Order of two Bloch levels at k = (1/2, 1/2, 0) in a body-centred orthorhombic lattice with space group Ima2

A particle in the infinite continuum has H = −∇² + V, with

V = 1.5 C₁ + C₂ − 1.5 C₃
C₁ = cos y cos z
C₂ = cos y sin z
C₃ = sin x sin y cos 2z

The coordinates are the phases bᵢ·r of the conventional cell's reciprocal basis, so ∇² = ∂x² + 1.5∂y² + 0.5∂z², with energies in units of ħ²b₁²/2m. Reciprocal vectors G = (h, j, l) have integer entries with h + j + l even, and |G|² = h² + 1.5j² + 0.5l².

At Bloch vector k = (1/2, 1/2, 0), sector A is odd under (x, y, z) → (−x, −y, z). Sector B is even under (−x, −y, z). Bound their lowest levels, E_A and E_B, and Δ = E_B − E_A.

Bounds are rounded outwards (lower ones down, upper ones up), and each term in a sum's upper bound is rounded up. Percentages, and bounds on Δ for this V, come from the printed numbers.

Term by term V ≥ −(1.5×1 + 1×1 + 1.5×1) = −4, and subdividing the cell proves V ≥ v = −2.18.

Sector A has symmetrized waves of kinetic energy 0.625, 1.125, 1.125, …, of which nine are needed.

function | kinetic energy t | mean square
f₁ = sin(x/2 + y/2) | 0.625 | 1/2
f₂ = sin(x/2 − y/2) sin z | 1.125 | 1/4
f₃ = sin(x/2 − y/2) cos z | 1.125 | 1/4
f₄ = sin(x/2 + y/2) cos 2z | 2.625 | 1/4
f₅ = sin(x/2 + 3y/2) sin z | 4.125 | 1/4
f₆ = sin(x/2 + 3y/2) cos z | 4.125 | 1/4
f₇ = sin(3x/2 − y/2) cos 2z | 4.625 | 1/4
f₈ = sin(x/2 − 3y/2) cos 2z | 5.625 | 1/4
f₉ = sin(3x/2 + 3y/2) cos 2z | 7.625 | 1/4

C₁f₁ = (1/2) f₃ + (1/2) f₆
C₂f₁ = (1/2) f₂ + (1/2) f₅
C₃f₁ = (1/4) f₄ + (1/4) f₇ − (1/4) f₈ − (1/4) f₉
Vf₁ = 0.5 f₂ + 0.75 f₃ − 0.375 f₄ + 0.5 f₅ + 0.75 f₆ − 0.375 f₇ + 0.375 f₈ + 0.375 f₉

So f₁ has energy θ = 0.625, and squared couplings (after normalization) w₂ = 0.5²/2 = 0.125, w₃ = 0.75²/2 = 0.28125, w₄ = 0.375²/2 = 0.0703125, w₅ = 0.5²/2 = 0.125, w₆ = 0.75²/2 = 0.28125, w₇ = 0.375²/2 = 0.0703125, w₈ = 0.375²/2 = 0.0703125 and w₉ = 0.375²/2 = 0.0703125. W = V − v is nonnegative with mean 2.18 in f₁, so Cauchy–Schwarz gives W ≥ |Wf₁⟩⟨Wf₁|/⟨f₁, Wf₁⟩ (Aronszajn). This rank-one term lifts the lowest level of −∇² + v from −1.555 to at least E, for any E between that and the next level, −1.055, at which Σ w/(t + v − E) ≤ 2.18²/(E + 1.555) − 2.18. At E = −1.11 the left side is 0.40625/0.055 + 0.0703125/1.555 + 0.40625/3.055 + 0.0703125/3.555 + 0.0703125/4.555 + 0.0703125/6.555 ≤ 7.387 + 0.046 + 0.133 + 0.020 + 0.016 + 0.011 = 7.613 and the right is at least 8.499, so E_A ≥ −1.11. V averages 0.1875 in f₃, so f₁ + u f₃ has energy (0.625 + 0.75 u + 0.65625 u²)/(1 + 0.5 u²), and u = −0.77 gives E_A ≤ 0.34.

Sector B starts at t = 0.625, 1.125, 1.125, …, of which nine are needed.

function | t | mean square
g₁ = cos(x/2 + y/2) | 0.625 | 1/2
g₂ = cos(x/2 − y/2) cos z | 1.125 | 1/4
g₃ = cos(x/2 − y/2) sin z | 1.125 | 1/4
g₄ = cos(x/2 + y/2) cos 2z | 2.625 | 1/4
g₅ = cos(x/2 + 3y/2) cos z | 4.125 | 1/4
g₆ = cos(x/2 + 3y/2) sin z | 4.125 | 1/4
g₇ = cos(3x/2 − y/2) cos 2z | 4.625 | 1/4
g₈ = cos(x/2 − 3y/2) cos 2z | 5.625 | 1/4
g₉ = cos(3x/2 + 3y/2) cos 2z | 7.625 | 1/4

C₁g₁ = (1/2) g₂ + (1/2) g₅
C₂g₁ = (1/2) g₃ + (1/2) g₆
C₃g₁ = −(1/4) g₄ + (1/4) g₇ + (1/4) g₈ − (1/4) g₉
Vg₁ = 0.75 g₂ + 0.5 g₃ + 0.375 g₄ + 0.75 g₅ + 0.5 g₆ − 0.375 g₇ − 0.375 g₈ + 0.375 g₉

Here θ = 0.625, and w₂ = 0.75²/2 = 0.28125, w₃ = 0.5²/2 = 0.125, w₄ = 0.375²/2 = 0.0703125, w₅ = 0.75²/2 = 0.28125, w₆ = 0.5²/2 = 0.125, w₇ = 0.375²/2 = 0.0703125, w₈ = 0.375²/2 = 0.0703125 and w₉ = 0.375²/2 = 0.0703125. Now W has mean 2.18, and E = −1.11 lies between −1.555 and −1.055. The sum is 0.40625/0.055 + 0.0703125/1.555 + 0.40625/3.055 + 0.0703125/3.555 + 0.0703125/4.555 + 0.0703125/6.555 ≤ 7.387 + 0.046 + 0.133 + 0.020 + 0.016 + 0.011 = 7.613, against 2.18²/0.445 − 2.18 ≥ 8.499, so E_B ≥ −1.11. V averages −0.1875 in g₂, so g₁ + u g₂ has energy (0.625 + 0.75 u + 0.46875 u²)/(1 + 0.5 u²), and u = −1.1 gives E_B ≤ 0.23.

So far −1.45 ≤ Δ ≤ 1.34, which leaves the order open. Now let P project on a sector's n functions of least kinetic energy, listed above or not. Ritz's upper bound ignores the rest. Schur's lower bound keeps the couplings to them, but lowers V to −2.18 among them. Aronszajn's lowers W = V + 2.18 ≥ 0 to WP(PWP)⁻¹PW, and also bounds the second level, which Temple's inequality needs.

sector | n | Ritz (upper) | Schur | Aronszajn | Temple | (upper − best lower)/splitting | time
A | 1 | 0.63 | −1.30 | −1.11 | no bound | 2.4×10⁴% | 4 ms
A | 3 | 0.21 | −0.30 | −0.19 | −29.44 | 5460% | 3 ms
A | 8 | 0.15 | −0.18 | −0.12 | −1.22 | 3686% | 3 ms
A | 18 | −0.002 | −0.027 | −0.026 | −0.184 | 328% | 6 ms
A | 41 | −0.0186 | −0.0207 | −0.0206 | −0.0450 | 27% | 9 ms
A | 93 | −0.020268 | −0.020298 | −0.020298 | −0.020960 | 0.41% | 19 ms
A | 213 | −0.02029497 | −0.02029507 | −0.02029507 | −0.02029856 | 0.0014% | 71 ms
B | 1 | 0.63 | −1.30 | −1.11 | no bound | 2.4×10⁴% | 3 ms
B | 3 | 0.16 | −0.24 | −0.16 | −8.87 | 4368% | 3 ms
B | 8 | 0.13 | −0.17 | −0.12 | −1.14 | 3413% | 3 ms
B | 18 | −0.011 | −0.034 | −0.033 | −0.166 | 300% | 4 ms
B | 41 | −0.0264 | −0.0279 | −0.0278 | −0.0446 | 19% | 8 ms
B | 93 | −0.027586 | −0.027625 | −0.027624 | −0.028396 | 0.52% | 19 ms
B | 213 | −0.02762042 | −0.02762054 | −0.02762054 | −0.02762435 | 0.0016% | 78 ms

Hence −0.00732557 ≤ Δ ≤ −0.00732535, and B is lower. Among all the levels at this k (uncertified), E_A is band 2 and E_B is band 1.

First-order perturbation theory gives Δ = 0, missing the splitting. Second order gives 0.625 − 0.40625/0.5 − 0.0703125/2 − 0.40625/3.5 − 0.0703125/4 − 0.0703125/5 − 0.0703125/7 ≈ −0.3804 for A, which is provably too low, by about 4916% of |Δ|. For B it gives 0.625 − 0.40625/0.5 − 0.0703125/2 − 0.40625/3.5 − 0.0703125/4 − 0.0703125/5 − 0.0703125/7 ≈ −0.3804, which is provably too low, by about 4816% of |Δ|.

With λV in place of V, second order predicts Δ ≈ 0 at every λ.

λ | certified Δ
−1 | [0.00732, 0.00733]
0.25 | [−0.000913, −0.000912]
0.5 | [−0.00373, −0.00372]
1 | [−0.00733, −0.00732]
2 | [−0.00617, −0.00616]
4 | [−0.00210, −0.00205]